Exactly solvable pieces for the SU(3) Heisenberg model on a bond-depleted triangular lattice, J = (1, 2/3, 1/4)

SU(3) spins, each with three colours, sit on an infinite triangular lattice with 4/9 of its bonds removed. Its 2D cell has three sites (A1, A2, B), and A2(1,0) is A2 shifted by (1,0) cells. Each cell's five bonds form three symmetry classes:
class 1, J₁ = 1: A1–A2(1,0), A1–A2(0,1) (making chains)
class 2, J₂ = 2/3: A1–B, A2–B (making three-site paths)
class 3, J₃ = 1/4: A1–A2 (making dimers)
H = Σ J Pᵢⱼ counts each bond once, and Pᵢⱼ swaps two sites' colours. Bound the ground-state energy per site, e.

Decimal bounds are rounded outwards (lower ones down, upper ones up). Gaps and percentages come from the printed numbers.

Let pₖ be the mean of ⟨P⟩ over class k. The classes have 2/3, 2/3 and 1/3 bonds per site, so e = (2/3)p₁ + (4/9)p₂ + (1/12)p₃. An operator inequality on a small piece, averaged over its symmetry copies, constrains p₁, p₂ and p₃ in any state. Minimizing e under such constraints gives a lower bound. A piece's sites are numbered as listed. The sum C of all swaps within a set equals Σ (column − row) over the boxes of its Young diagram, which has at most three rows, and subsets' diagrams combine by the Littlewood–Richardson rule. Diagrams are given by row lengths, in the order of the C terms.

Single bonds allow −1 ≤ p₁, p₂, p₃ ≤ 1, so e ≥ −43/36, with the optimum p = (−1, −1, −1).

Stars.
(a) On the three-arm star {A1, B, A2(1,0), A2(0,1)}, P₁₂+P₁₃+P₁₄ = C(1…4) − C(2…4) has minimum −2, at [2,1,1] [2,1] (C = −2, 0), and next −1, at [3,1] [3] (C = 2, 3). Its bonds 1–3, 1–4 (class 1) and 1–2 (class 2) give 2p₁ + p₂ ≥ −2, which the last optimum's −3 violates.
(b) On the four-arm star {A1, A2, B, A2(1,0), A2(0,1)}, P₁₂+P₁₃+P₁₄+P₁₅ = C(1…5) − C(2…5) has minimum −2, at [2,2,1] [2,2] (C = −2, 0) and [3,1,1] [3,1] (C = 0, 2), and next −1, at [4,1] [4] (C = 5, 6). Its bonds 1–4, 1–5 (class 1), 1–3 (class 2) and 1–2 (class 3) give 2p₁ + p₂ + p₃ ≥ −2, which the last optimum's −4 violates.
By p₂ ≥ −1, (a) and (b), e = (1/9)p₂ + (1/4)(2p₁ + p₂) + (1/12)(2p₁ + p₂ + p₃) ≥ −1/9 − 1/2 − 1/6 = −7/9, now at p = (−1/2, −1, 0).

Simplices gain nothing, as p = (−1/2, −1, 0) still satisfies the one inequality kept for these pieces: 2p₂ + p₃ ≥ −3, from equal weights on the triangle {A1, A2, B}.

Pieces with weighted inner bonds.
(c) On the triangle {B, A1, A2}, 2(P₁₂+P₁₃) − P₂₃ = 2C(1…3) − 3C(2,3) has minimum −3, at [1³] [1,1] (C = −3, −1) and [2,1] [2] (C = 0, 1), and next 3, for example at [2,1] [1,1] (C = 0, −1). Its bonds 1–2, 1–3 (class 2) and 2–3 (class 3), counted with their weights, give 4p₂ − p₃ ≥ −3, which the last optimum's −4 violates.
By (a), (b) and (c), e = (2/9)(2p₁ + p₂) + (1/9)(2p₁ + p₂ + p₃) + (1/36)(4p₂ − p₃) ≥ −4/9 − 2/9 − 1/12 = −3/4, now at p = (−5/8, −3/4, 0).

Trial states give upper bounds.
A group of n sites, antisymmetrized in n colours, has P = −1 inside. Between groups of n and m sites with s colours in common, ⟨P⟩ = s/(nm).
Colour {A1, A2(1,0)} with 1,2, {B} with 3, {A1(0,1), A2(1,1)} with 1,3 and {B(0,1)} with 2, and repeat by (1,0) and (1,−2). Then p₁ = (2 × (−1) + 2 × 1/4)/4 = −3/8, p₂ = 0 and p₃ = 1/2, so e ≤ −5/24 < −0.2083.
Colour {A1, B, A2(1,0)} with 1,2,3, and repeat in every cell. Then p₁ = (−1 + 1/3)/2 = −1/3, p₂ = (−1 + 1/3)/2 = −1/3 and p₃ = 1/3, so e ≤ −37/108 < −0.3425.
Random colours have e = 43/108, and the second state gains 20/27 on that.

Each row keeps the pieces above it, except in the last column. Gaps run from the exact fractions above to the −37/108 of the second state, relative to that gain.
pieces added | inequalities kept for these pieces (the strongest for each left side) | e ≥ | gap | e ≥ from these and single bonds
single bonds | 6 | −1.1945 | 115% | −1.1945
stars | 9 | −0.7778 | 59% | −0.7778
simplices | 1 | −0.7778 | 59% | −1.1945
pieces with weighted inner bonds | 6 | −0.7500 | 55% | −1.1945
Of the inequalities kept in all rows together, twelve aren't printed above, as no bound in the table needs them.

So −0.7500 ≤ e ≤ −0.3425. The second state leaves slack 1 in (a), 4/3 in (b) and 4/3 in (c). Multiplied by 2/9, 1/9 and 1/36, that is 55%, 36% and 9% of the gap of 11/27. With e ≤ −37/108, single bonds and the lettered inequalities force p₁ ≤ 0.278; p₂ ≤ 0.898.

With unweighted pieces alone, the bound depends on the number of colours as follows:
colours | inequalities that decide | e ≥
2 | 2p₁ + p₂ ≥ −1 (three-arm star); 2p₁ + p₂ + p₃ ≥ −1 (four-arm star); 2p₂ + p₃ ≥ 0 (triangle) | −1/3
3 | p₂ ≥ −1 (bond); 2p₁ + p₂ ≥ −2 (three-arm star); 2p₁ + p₂ + p₃ ≥ −2 (four-arm star) | −7/9
4 | p₁ ≥ −1 (bond); p₂ ≥ −1 (bond); 2p₁ + p₂ + p₃ ≥ −3 (four-arm star) | −10/9
5, 6 or 8 | p₁ ≥ −1 (bond); p₂ ≥ −1 (bond); p₃ ≥ −1 (bond) | −43/36